Four spin-½ electrons on Haldane's sphere at 2l = 5 with gate-screened repulsion in the n = 1 level, total spin 0

N = 4 spin-½ electrons share the 6 orbitals of one Landau level on a sphere, a finite shell with l = 5/2. That is one flux quantum above the value 2l = 2 N − 4 of the Haldane–Rezayi ν = 1/2 state. With n_m the number of pairs of angular momentum 2l − m (spin triplets for odd m, singlets otherwise), and Haldane's pseudopotentials V_m as coefficients,
H = 0.8988 n₀ + 0.6257 n₁ + 0.8033 n₂ + 0.5571 n₃ + 0.4867 n₄ + 0.4603 n₅.
These are the rounded values for 1/r − 1/√(r² + 100) (in units of e²/εℓ) in the n = 1 Landau level, with r the chord in magnetic lengths ℓ and radius √(3/2). There is no neutralizing background. Bound the lowest energy E with total spin S = 0.

Bounds are rounded outwards (lower ones down, upper ones up), and the certificate's constant down. Gaps come from the printed numbers.

The 6 numbers n_m ≥ 0 sum to 6, of which S(S + 1)/2 + 3N(N − 2)/8 = 3 are triplets. Spread evenly over the pair states they give 4.200, the mean energy of all 105 states with S = S_z = 0. The best S = 0 vector in 29 occupation states (20 ms) gives E ≤ 3.721. Gaps to the upper bound are given as shares of the 0.479 gained below that mean.

Minimizing ⟨H⟩ over mean n_m, under conditions that every state obeys, bounds E from below. The rank-k density multipole has the square G_k = 4 + 2 Σ R_k(m) n_m ≥ 0, where the 6j symbol in R_k(m) = 6(−1)^m{5/2 5/2 5−m; 5/2 5/2 k} makes it a polynomial in x = (5 − m)(6 − m)/17.5 − 1: R₁ = x, R₂ = (105 x² + 6 x − 35)/64. The spin density gives G′_k = 12 + 2 (Σ_triplet − 3 Σ_singlet) R_k n_m ≥ 0.
With G₁ alone, the minimum 3.396 has n₀ = 1/7, n₁ = 3 and n₄ = 20/7, where R₁ ≈ 0.714, 0.143, −0.886 and G₁ = 0.
With G₁, …, G₃ alone, the minimum 3.426 has n₀ = 23/91, n₁ = 253/91, n₃ = 20/91 and n₄ = 250/91, where R₃ ≈ 0.119, −0.452, 0.414, −0.314 and G₁ = G₃ = 0.
Each row gives the bound, and the multipole that its minimum violates most (relative to its constant term), both from unrounded n_m.
conditions | E ≥ | gap | worst multipole | time
G_k, k ≤ 1 | 3.396 | 68% | G′₂ = −2.6 | <1 ms
G_k, k ≤ 2 | 3.396 | 68% | G′₂ = −2.6 | <1 ms
G_k, k ≤ 3 | 3.426 | 62% | G′₂ = −2.1 | <1 ms
all G_k, G′_k | 3.472 | 52% | all ≥ 0 | <1 ms
Onsager's choice, subtracting the potential's own multipole expansion, gives 3.045 (gap 141%).

A rounded certificate for the full linear program subtracts
0.0935 G₁ + 0.0284 G₃ + 0.0265 G′₂ − 0.1236 (triplets − 3)
from H, leaving the constant −1.1764 and pair energies ≥ 0.7746. So E ≥ 6·0.7746 − 1.1764 ≥ 3.471. The best trial state's excess of 0.250 over that sits, by unrounded values, in G′₂ (41%), G₁ (26%), G₃ (24%) and n₀ (9%). The unrounded certificate, which isn't printed, proves the stronger 3.472.

For cubic O, O†O + OO† has no three-body part, so it constrains the n_m too. Its positivity for O = a†a†a† (T1: 10 blocks up to 2×2, 10 ms) leaves the bound as it is. Adding O = a†a†a (T2: 15 blocks up to 6×6, 30 ms) gives 3.658 (gap 13%). In all, 3.658 ≤ E ≤ 3.721, with the lower bound from the run with T2, whose own certificate isn't printed.

The mean n_m at each optimum, and the structure factor from all the unrounded n_m (uncertified):
m | x | spread evenly | linear program | + T1, T2 | best trial
0 | 0.71 | 1.57 | 0 | 0.00 | 0.55
1 | 0.14 | 1.80 | 2.98 | 2.52 | 2.14
2 | −0.31 | 1.00 | 0.43 | 1.12 | 0.70
3 | −0.66 | 1.00 | 0.01 | 0.48 | 0.78
4 | −0.89 | 0.43 | 2.57 | 1.88 | 1.75
5 | −1.00 | 0.20 | 0.01 | 0.00 | 0.08
G_k/4 for k = 1, …, 5, linear program: 0, 1.01, 0, 0.67, 1.90.
+ T1, T2: 0.01, 0.78, 0.44, 0.79, 1.62.
Best trial: 0.17, 1.07, 0.53, 0.71, 1.46.

The same conditions, spin by spin:
S | E ≥ | E ≤
0 | 3.658 | 3.721
1 | 3.514 | 3.630
2 | 3.419 | 3.420
So the ground state has S = 2.